Building Bazley's bound for ¹A′, ³A′ and ³A″ in Be₂Li⁹⁺ (isosceles triangle with apex angle 90°, R = 0.8 bohr)

Two electrons move in the continuum around fixed nuclei: Be(1) and Li are each a distance R from Be(2), at an angle of 90°, where R = 0.8. In atomic units Ĥ = h₁ + h₂ + 1/r₁₂, with h = −∇²/2 − 4/r_Be(1) − 4/r_Be(2) − 3/r_Li. Energies omit the nuclear repulsion, 12/0.8 + 16/0.8 + 12/1.131 ≈ 45.61. The point group is Cs, with Be(1) at (0.55, 0, 0), Be(2) at (−0.18, −0.32, 0) and Li at (−0.50, 0.42, 0). In each of the sectors ¹A′ (totally symmetric), ³A′ and ³A″ (transforming like z), the levels are E₀ ≤ E₁ ≤ …, with each multiplet counted once. Which configurations carry the lower bound on E₀?

Bounds are rounded outwards (lower ones down, upper ones up). Gaps and percentages come from the printed numbers.

The states of h below −5.2 are counted by the eigenvalues above 1 of its Birman–Schwinger kernel. Expanding that in 1518 Sturmians, with a bound on the rest, shows that eigenvalue number 13 is at most 0.951, so there are only 12: 9×a′ + 3×a″. Gaussian orbitals |i⟩ approximate those, and 3×a″ + 8×a′ more, marked °, allow for correlation. Bounds on their residuals prove h ≥ Σ eᵢ|i⟩⟨i| − 5.2(1 − P), where P projects on all 23. These are the main ones used below, with their radius about the centre of charge, their mean inverse distance from each kind of centre (which shows where they sit) and their e:

orbital | √⟨r²⟩ | ⟨1/r_Be(1)⟩ | ⟨1/r_Be(2)⟩ | ⟨1/r_Li⟩ | e
1a′ | 0.521 | 2.09 | 3.14 | 1.32 | −17.656
2a′ | 0.653 | 3.35 | 2.12 | 1.15 | −14.437
3a′ | 0.742 | 1.01 | 1.78 | 2.97 | −12.089
1a″ | 0.840 | 1.24 | 1.41 | 1.10 | −9.037
4a′ | 1.0 | 1.26 | 1.28 | 1.23 | −7.924
5a′ | 1.0 | 1.31 | 1.34 | 1.06 | −7.133
6a′ | 1.1 | 1.17 | 1.01 | 1.04 | −6.992
2a″ | 1.2 | 1.09 | 0.98 | 1.00 | −6.221
8a′ | 1.4 | 1.06 | 0.92 | 0.83 | −5.848
4a″° | 1.1 | 1.19 | 1.44 | 1.05 | −4.530
10a′° | 1.1 | 1.47 | 1.45 | 1.48 | −3.842
14a′° | 1.1 | 2.09 | 1.28 | 1.35 | −2.892
5a″° | 1.2 | 1.52 | 1.13 | 1.12 | −2.582
16a′° | 1.2 | 2.26 | 1.21 | 1.05 | −1.954

Without repulsion a configuration has its bare energy, the sum of its e. A state with an electron outside P is only known to lie above −17.656 − 5.2 = −22.856, a ceiling on every bound from these orbitals. Bazley's projection restores part of the repulsion: by Cauchy–Schwarz, 1/r₁₂ is at least the operator that is (Q r₁₂ Q)⁻¹ on a set Q of configurations and 0 elsewhere, so that replacement lowers every level. A bound is set either by an eigenvalue of the matrix inside Q or by something left outside. Q starts from the lowest configuration. Each later step adds the lowest one outside if that holds the bound down, and otherwise the one that gains most at that step. The first few give a certificate: with their bare energies D on a diagonal and a rounded matrix M ≥ Q r₁₂ Q, completing squares in D + M⁻¹ − x leaves as many negative ones as there are eigenvalues below x. That is done with the exact M⁻¹ and shown rounded, without terms under 0.0005, and rounding M and x can leave it a little below the table's row for the same configurations. The conclusions use each table's last row, and not these short certificates.

¹A′ has 17·18/2 (a′⊗a′) + 6·7/2 (a″⊗a″) = 174 configurations. From above, 256 correlated Gaussians give −33.3523, which leaves 1.9597 to recover from bare (1a′)².

added to Q | its bare energy | bound set by | E₀ ≥ | recovered
(1a′)² | −17.656 − 17.656 = −35.312 | Q's matrix | −33.750 | 79.7%
(2a′)² | −14.437 − 14.437 = −28.874 | Q's matrix | −33.678 | 83.4%
1a′ 4a′ | −17.656 − 7.924 = −25.580 | Q's matrix | −33.655 | 84.6%
1a′ 3a′ | −17.656 − 12.089 = −29.745 | Q's matrix | −33.636 | 85.5%
1a′ 6a′ | −17.656 − 6.992 = −24.648 | Q's matrix | −33.620 | 86.3%
1a′ 10a′° | −17.656 − 3.842 = −21.498 | Q's matrix | −33.606 | 87.1%
1a′ 14a′° | −17.656 − 2.892 = −20.548 | Q's matrix | −33.592 | 87.8%
all 174 |  | Q's matrix | −33.466 | 94.2%

For the first three, with x = −33.659:

rows of M | rows of M⁻¹, to four decimals | diagonal of D + M⁻¹ − x
0.641  −0.164  −0.111 | 1.6773  0.3530  0.1553 | 0.0243
−0.164  0.741  0.087 | 0.3530  1.4377  −0.0858 | 6.2227
−0.111  0.087  1.001 | 0.1553  −0.0858  1.0237 | 9.1027

The quadratic form is about 9.103(v₃ + 0.017v₁ − 0.009v₂)² + 6.222(v₂ + 0.057v₁)² + 0.0014v₁². Outside Q nothing is below 1a′ 2a′ at −32.093, so E₀ ≥ −33.659, against the table's −33.655.

³A′ has 17·16/2 (a′⊗a′) + 6·5/2 (a″⊗a″) = 151 configurations. From above, 256 correlated Gaussians give −30.8678, which leaves 1.2252 to recover from bare 1a′ 2a′.

added to Q | its bare energy | bound set by | E₀ ≥ | recovered
1a′ 2a′ | −17.656 − 14.437 = −32.093 | Q's matrix | −30.995 | 89.6%
2a′ 4a′ | −14.437 − 7.924 = −22.361 | Q's matrix | −30.978 | 91.0%
2a′ 10a′° | −14.437 − 3.842 = −18.279 | Q's matrix | −30.967 | 91.9%
2a′ 6a′ | −14.437 − 6.992 = −21.429 | Q's matrix | −30.960 | 92.5%
2a′ 5a′ | −14.437 − 7.133 = −21.570 | Q's matrix | −30.953 | 93.0%
1a′ 16a′° | −17.656 − 1.954 = −19.610 | Q's matrix | −30.948 | 93.5%
1a′ 8a′ | −17.656 − 5.848 = −23.504 | Q's matrix | −30.940 | 94.1%
all 151 |  | Q's matrix | −30.894 | 97.9%

For the first three, with x = −30.969:

rows of M | rows of M⁻¹, to four decimals | diagonal of D + M⁻¹ − x
0.911  −0.134  −0.073 | 1.1287  0.1542  0.1034 | 0.0047
−0.134  1.139  −0.236 | 0.1542  0.9381  0.2025 | 9.5461
−0.073  −0.236  1.149 | 0.1034  0.2025  0.9185 | 13.6085

The quadratic form is about 13.608(v₃ + 0.008v₁ + 0.015v₂)² + 9.543(v₂ + 0.016v₁)² + 0.0014v₁². Outside Q nothing is below 1a′ 3a′ at −29.745, so E₀ ≥ −30.969, against the table's −30.967.

³A″ has 17·6 (a′⊗a″) = 102 configurations. From above, 256 correlated Gaussians give −25.5124, which leaves 1.1806 to recover from bare 1a′ 1a″.

added to Q | its bare energy | bound set by | E₀ ≥ | recovered
1a′ 1a″ | −17.656 − 9.037 = −26.693 | Q's matrix | −25.655 | 87.9%
1a′ 4a″° | −17.656 − 4.530 = −22.186 | Q's matrix | −25.618 | 91.1%
2a′ 2a″ | −14.437 − 6.221 = −20.658 | Q's matrix | −25.608 | 91.9%
1a″ 6a′ | −9.037 − 6.992 = −16.029 | Q's matrix | −25.600 | 92.6%
2a′ 5a″° | −14.437 − 2.582 = −17.019 | Q's matrix | −25.596 | 92.9%
1a″ 4a′ | −9.037 − 7.924 = −16.961 | Q's matrix | −25.591 | 93.3%
1a″ 10a′° | −9.037 − 3.842 = −12.879 | Q's matrix | −25.587 | 93.7%
all 102 |  | Q's matrix | −25.542 | 97.5%

For the first three, with x = −25.61:

rows of M | rows of M⁻¹, to four decimals | diagonal of D + M⁻¹ − x
0.964  −0.214  −0.116 | 1.0966  0.2159  0.0943 | 0.0136
−0.214  1.068  0.043 | 0.2159  0.9801  −0.0137 | 4.4041
−0.116  0.043  1.251 | 0.0943  −0.0137  0.8086 | 5.7606

The quadratic form is about 5.761(v₃ + 0.016v₁ − 0.002v₂)² + 4.404(v₂ + 0.049v₁)² + 0.0015v₁². Outside Q nothing is below 1a′ 2a″ at −23.877, so E₀ ≥ −25.61, against the table's −25.608.

Taking out of the full Q every configuration with an orbital of one symmetry lowers the bounds by:

orbitals | ¹A′ | ³A′ | ³A″
a′ | 1.846 (to bare (1a′)²) | 1.199 (to bare 1a′ 2a′) | 1.151 (to bare 1a′ 1a″)
a″ | 0.022 | 0.004 | 1.151 (to bare 1a′ 1a″)

The full bounds took 15 s. In the vector that attains each (uncertified), the slack comes from the projected repulsion and from replacing h by e. Those two parts reach from the unrounded bound up to that vector's own true energy, and so need not add up to the gap to the Gaussians' upper bound. That gap is also given relative to the ionization energy (the ion's ground energy, from a separate trial function, less this level's upper bound: −17.651 + 33.352 = 15.701 for ¹A′, −17.651 + 30.867 = 13.216 for ³A′, −17.651 + 25.512 = 7.861 for ³A″).

sector | leading weights | true − projected repulsion | ⟨h₁ + h₂⟩ − bare | gap
¹A′ | (1a′)² 0.987, (2a′)² 0.0053, 1a′ 2a′ 0.0031 | 1.8764 − 1.7628 = 0.1136 | 0.0114 | 0.1137 (0.72%)
³A′ | 1a′ 2a′ 0.998, 1a′ 3a′ 0.00031, 2a′ 4a′ 0.00026 | 1.2017 − 1.1858 = 0.0159 | 0.0113 | 0.0262 (0.20%)
³A″ | 1a′ 1a″ 0.995, 1a′ 4a″° 0.0030, 1a′ 3a″ 0.00053 | 1.1478 − 1.1257 = 0.0221 | 0.0127 | 0.0296 (0.38%)